Entropy of ternary arrays with restricted plaquette sums

Each site of the infinite square lattice holds 0, 1 or 2, and every 2×2 block must sum to 0, 2 or 6. All such arrays have weight 1. Bound κ = lim Z^(1/N), where Z sums these weights on a rectangle of N sites with free boundaries. The entropy per site is ln κ.

Bounds are rounded outwards (lower ones down, upper ones up). Gaps and percentages come from the printed numbers.

Let λₙ and μₙ be the growth factors of Z per row on an open strip and on a cylinder, with rows of n sites. Building Z column by column instead uses a matrix S that is symmetric, because the weights are mirror symmetric. Rayleigh's principle for S, with half of a strip as trial vector, gives κ^(n−m) ≥ λₙ/λₘ for odd m < n, and tr Sⁿ gives κⁿ ≤ μₙ for even n (Calkin–Wilf).

Each growth factor is the top eigenvalue of a transfer matrix T. Rows equivalent under spatial symmetry form one class, as do those joined by a slash, which continue alike. Entry (i, j) sums the weights of all rows of class j that can follow one of class i. Rows that are forbidden, or that nothing can follow, are left out.

Strip of 1, on 0, 1, 2: T = [1 1 1; 1 1 1; 1 1 1], so λ₁ = 3.
Strip of 2, on 00, 01, 02/11, 12, 22: T = [1 0 3 0 0; 0 2 0 0 0; 1 0 0 0 1; 0 0 0 2 0; 0 0 3 0 0] has the characteristic factor x³ − x² − 6x + 3, so λ₂ ≈ 2.7734. Closing it changes nothing, so μ₂ = λ₂.
Strip of 3, on 000, 001, 002, 010/101, 011/102, 012, 020/111/202, 021/112, 022, 121/212, 122, 222: T = [1 0 2 0 0 0 3 0 0 0 0 0; 0 1 0 0 2 0 0 0 0 0 0 0; 1 0 1 0 0 0 0 0 1 0 0 0; 0 0 0 2 0 0 0 0 0 0 0 0; 0 1 0 0 0 0 0 0 0 0 0 0; 0 0 0 0 0 1 0 0 0 0 0 0; 1 0 0 0 0 0 0 0 0 0 0 1; 0 0 0 0 0 0 0 0 0 0 1 0; 0 0 1 0 0 0 0 0 1 0 0 0; 0 0 0 0 0 0 0 0 0 2 0 0; 0 0 0 0 0 0 0 2 0 0 0 0; 0 0 0 0 0 0 3 0 0 0 0 0] has the characteristic factor x⁵ − 3x⁴ − 6x³ + 17x² − 6, so λ₃ ≈ 3.3115.
Cylinder of 3, on 000, 001, 002, 011, 111, 112, 122, 222: T = [1 0 3 0 1 0 0 0; 0 1 0 1 0 0 0 0; 1 0 0 0 0 0 0 0; 0 1 0 0 0 0 0 0; 1 0 0 0 0 0 0 1; 0 0 0 0 0 0 1 0; 0 0 0 0 0 1 0 0; 0 0 0 0 1 0 0 0] has the characteristic factor x⁴ − x³ − 5x² + x + 3, so μ₃ ≈ 2.6031.
Cylinder of 4, on 0000, 0001, 0002, 0011, 0012, 0022, 0101, 0102/0111, 0121, 0122, 0202/1111, 0212/1112, 0222, 1122, 1212, 1222, 2222: T = [1 0 4 0 0 0 0 0 0 0 3 0 0 0 0 0 0; 0 1 0 0 0 0 0 2 0 0 0 0 0 0 0 0 0; 1 0 1 0 0 0 0 0 0 0 0 0 1 0 0 0 0; 0 0 0 1 0 0 0 0 0 0 0 0 0 0 0 0 0; 0 0 0 0 0 0 0 0 0 1 0 0 0 0 0 0 0; 0 0 0 0 0 2 0 0 0 0 0 0 0 0 0 0 0; 0 0 0 0 0 0 2 0 0 0 0 0 0 0 0 0 0; 0 1 0 0 0 0 0 0 0 0 0 0 0 0 0 0 0; 0 0 0 0 0 0 0 0 1 0 0 0 0 0 0 0 0; 0 0 0 0 1 0 0 0 0 0 0 0 0 0 0 0 0; 1 0 0 0 0 0 0 0 0 0 0 0 0 0 0 0 1; 0 0 0 0 0 0 0 0 0 0 0 0 0 0 0 1 0; 0 0 1 0 0 0 0 0 0 0 0 0 1 0 0 0 0; 0 0 0 0 0 0 0 0 0 0 0 0 0 1 0 0 0; 0 0 0 0 0 0 0 0 0 0 0 0 0 0 2 0 0; 0 0 0 0 0 0 0 0 0 0 0 2 0 0 0 0 0; 0 0 0 0 0 0 0 0 0 0 3 0 0 0 0 0 0] has the characteristic factor x⁵ − 3x⁴ − 8x³ + 19x² + 6x − 12, so μ₄ ≈ 3.7245.

Each eigenvalue lies between a Rayleigh quotient and the largest ratio (Tv)ᵢ/vᵢ of a positive vector (Collatz–Wielandt), and what follows uses those enclosures unrounded, or the exact values. The table takes the best m, and gives the least gap so far in ln κ over the entropy, Δ ≈ 0.301 per site.
n | m | κ ≥ | κ ≤ | gap/Δ | time
2 | 1 | 0.9244 | 1.6654 | 196% | <0.01 s
3 | 1 | 1.0506 | – | 153% | <0.01 s
4 | 3 | 1.2648 | 1.3893 | 31% | <0.01 s
5 | 3 | 1.2934 | – | 24% | <0.01 s
6 | 5 | 1.3343 | 1.3561 | 5.4% | <0.01 s
7 | 5 | 1.3402 | – | 3.9% | <0.01 s
8 | 7 | 1.3471 | 1.3516 | 1.1% | 0.05 s
9 | 7 | 1.3485 | – | 0.76% | 0.05 s
10 | 9 | 1.34983 | 1.35079 | 0.24% | 0.6 s
11 | 9 | 1.35016 | – | 0.15% | 0.7 s
12 | 11 | 1.35043 | 1.35065 | 0.054% | 10 s

In ln κ, the row n = 4 lies 22% of Δ below the best lower bound and 9.4% above the best upper one, whereas the naive λ₄^(1/4) = 1.431 lies 19% above the upper.

Altogether 0.30042 ≤ ln κ ≤ 0.30059. Averaging each interaction independently, like Pauling, gives κ ≈ 3 × 7/27 = 0.77778, whose logarithm lies 183% of Δ below the lower bound.